⁶³Ni in the p3/2–f5/2–p1/2–g9/2 shell model with a contact force

⁶³Ni is modelled as seven neutrons outside an inert ⁵⁶Ni core, in the finite basis of the orbits 1p3/2, 0f5/2, 1p1/2 and 0g9/2 at ε = 0, 0.8, 1.1 and 3.5 MeV. They interact only through the contact force −C b³ δ(r₁ − r₂), for oscillator orbitals of length b, with C = 80 MeV. Bound the ground-state energy E, the lowest of 13,379 levels.

Bounds are rounded outwards (lower ones down, upper ones up). Gaps come from the printed numbers.

Some diagonal elements of the interaction V, in MeV:
p3/2–p3/2, J = 0, 2: −2.88, −0.58
p3/2–f5/2, J = 1…4: 0, −0.19, 0, −0.63
p3/2–p1/2, J = 1, 2: 0, −1.15
f5/2–f5/2, J = 0, 2, 4: −2.92, −0.67, −0.28
f5/2–p1/2, J = 2, 3: −0.66, 0
p1/2–p1/2, J = 0: −1.44
Between J = 0 pairs in p3/2, f5/2, p1/2, g9/2, V ≈ [−2.88, −1.34, −2.04, −1.61; −1.34, −2.92, −0.95, −3.14; −2.04, −0.95, −1.44, −1.14; −1.61, −3.14, −1.14, −3.83].

Average over all determinants of (p3/2)⁴ (f5/2)³. Pair counts times means of the unrounded V are 6·(−0.9603) for p3/2–p3/2, 12·(−0.2738) for p3/2–f5/2 and 3·(−0.5837) for f5/2–f5/2. With Σε = 2.4, this centroid gives E ≤ −8.39.

H is the sum over 21 pairs of V + (ε₁ + ε₂)/6, whose lowest eigenvalues are at least −7.680 (J = 0⁺), −2.340 (J = 0⁺), −2.272 (J = 2⁺) and −0.959 (J = 2⁺). So E ≥ 21·(−7.680) ≥ −161.28. By Sasaki's bound one pair state holds at most (7 − 1)/2 = 3 pairs, so filling the multiplets gives E ≥ 3·(−7.680) + 3·(−2.340) + 15·(−2.272) ≥ −64.14.

Minimizing ⟨H⟩ over two-body density matrices that obey necessary conditions gives a lower bound. Coupled to good angular momentum, the matrix has 65 entries. D, Q and G require ⟨O†O⟩ ≥ 0 for O = aa, a†a† and a†a, and T1 and T2 require ⟨O†O + OO†⟩ ≥ 0 for a†a†a† and a†a†a, in blocks labelled by the rank and parity of O. Where a row's optimum clearly violates a block not yet imposed, one is named.
conditions | blocks, largest size | E ≥ | gap | violated eigenvalue | time
D | 13, 6 | −161.28 | 1941% | G(1⁺): −2.1 | 20 ms
DQ | 26, 6 | −161.28 | 1941% | G(1⁺): −2.1 | 40 ms
DG | 29, 9 | −19.69 | 51% | Q(0⁺): −0.19 | 60 ms
DQG | 42, 9 | −19.66 | 50% | T2(3/2⁻): −0.10 | 70 ms
+T1 | 63, 16 | −19.65 | 50% | T2(3/2⁻): −0.078 | 0.2 s
+T2 | 88, 50 | −19.39 | 47% | – | 0.9 s
From above, Hartree–Fock (0.1 s) gives −11.64 and diagonalization in the better parity sector (6,700 states, 0.2 s) gives −15.88. So −19.39 ≤ E ≤ −15.88 MeV, with the lower bound from the +T2 row, whose own certificate isn't printed. Gaps to that upper bound are shares of 7.49 MeV, the trial state's gain below the centroid.

In the trial state, the DQG certificate's squares make up its gap of 3.78 MeV (G 96%, D 4%, Q under 1%). Of its 16 G blocks, these matter most. Listed, from unrounded values, are the lowest eigenvalue at the DQ optimum, the MeV lost if the block is dropped, its squares' value in the trial state, and the main transitions in its leading square.
block | eigenvalue | loss | value | transitions
(1⁺) | −2.12 | 9.3 | 1.23 | 80% g9/2→g9/2, 16% p3/2→p3/2
(3⁺) | −2.12 | 1.6 | 0.97 | 87% g9/2→g9/2, 5% f5/2→f5/2
(3⁻) | −1.57 | 0.040 | 0.20 | 58% g9/2→p3/2, 26% g9/2→f5/2, 8% p3/2→g9/2
(2⁻) | −1.46 | 0.033 | 0.42 | 79% g9/2→f5/2, 21% f5/2→g9/2
(5⁻) | −1.57 | 0.020 | 0.12 | 80% g9/2→f5/2, 18% f5/2→g9/2
(4⁻) | −1.57 | 0.019 | 0.34 | 42% g9/2→f5/2, 31% g9/2→p1/2, 10% f5/2→g9/2

The orbits' occupations (uncertified), and the number of pairs in the fullest J = 0 state, with I the total spin:
optimum | p3/2 | f5/2 | p1/2 | g9/2 | pairs | ⟨I²⟩
DQ | 1.69 | 2.17 | 0.77 | 2.37 | 21.00 | −422.5
DQG | 2.63 | 2.35 | 0.98 | 1.05 | 2.33 | 0.0
+T1 | 2.62 | 2.35 | 0.98 | 1.05 | 2.33 | 0.0
+T2 | 2.58 | 2.38 | 0.97 | 1.07 | 2.34 | 0.1
Hartree–Fock | 4.00 | 1.01 | 1.99 | 0 | 1.00 | 8.8
diagonalization | 2.71 | 2.48 | 1.00 | 0.81 | 1.82 | 8.8
The +T2 optimum is still no state, as an odd number of nucleons has ⟨I²⟩ ≥ 3/4.

The lowest level of each of these spins, with the same H, has these two lower bounds and upper bound:
I | DQG | +T2 | E ≤
1/2 | −19.63 | −19.37 | −15.75
3/2 | −19.52 | −19.23 | −15.50
5/2 | −19.33 | −18.97 | −15.88
7/2 | −19.06 | −18.58 | −11.16
9/2 | −18.70 | −18.05 | −14.29
11/2 | −18.25 | −17.34 | −10.22
13/2 | −17.69 | −16.46 | −9.89
These figures can't order I = 1/2, 3/2, 7/2, 9/2, 11/2 or 13/2 against I = 5/2.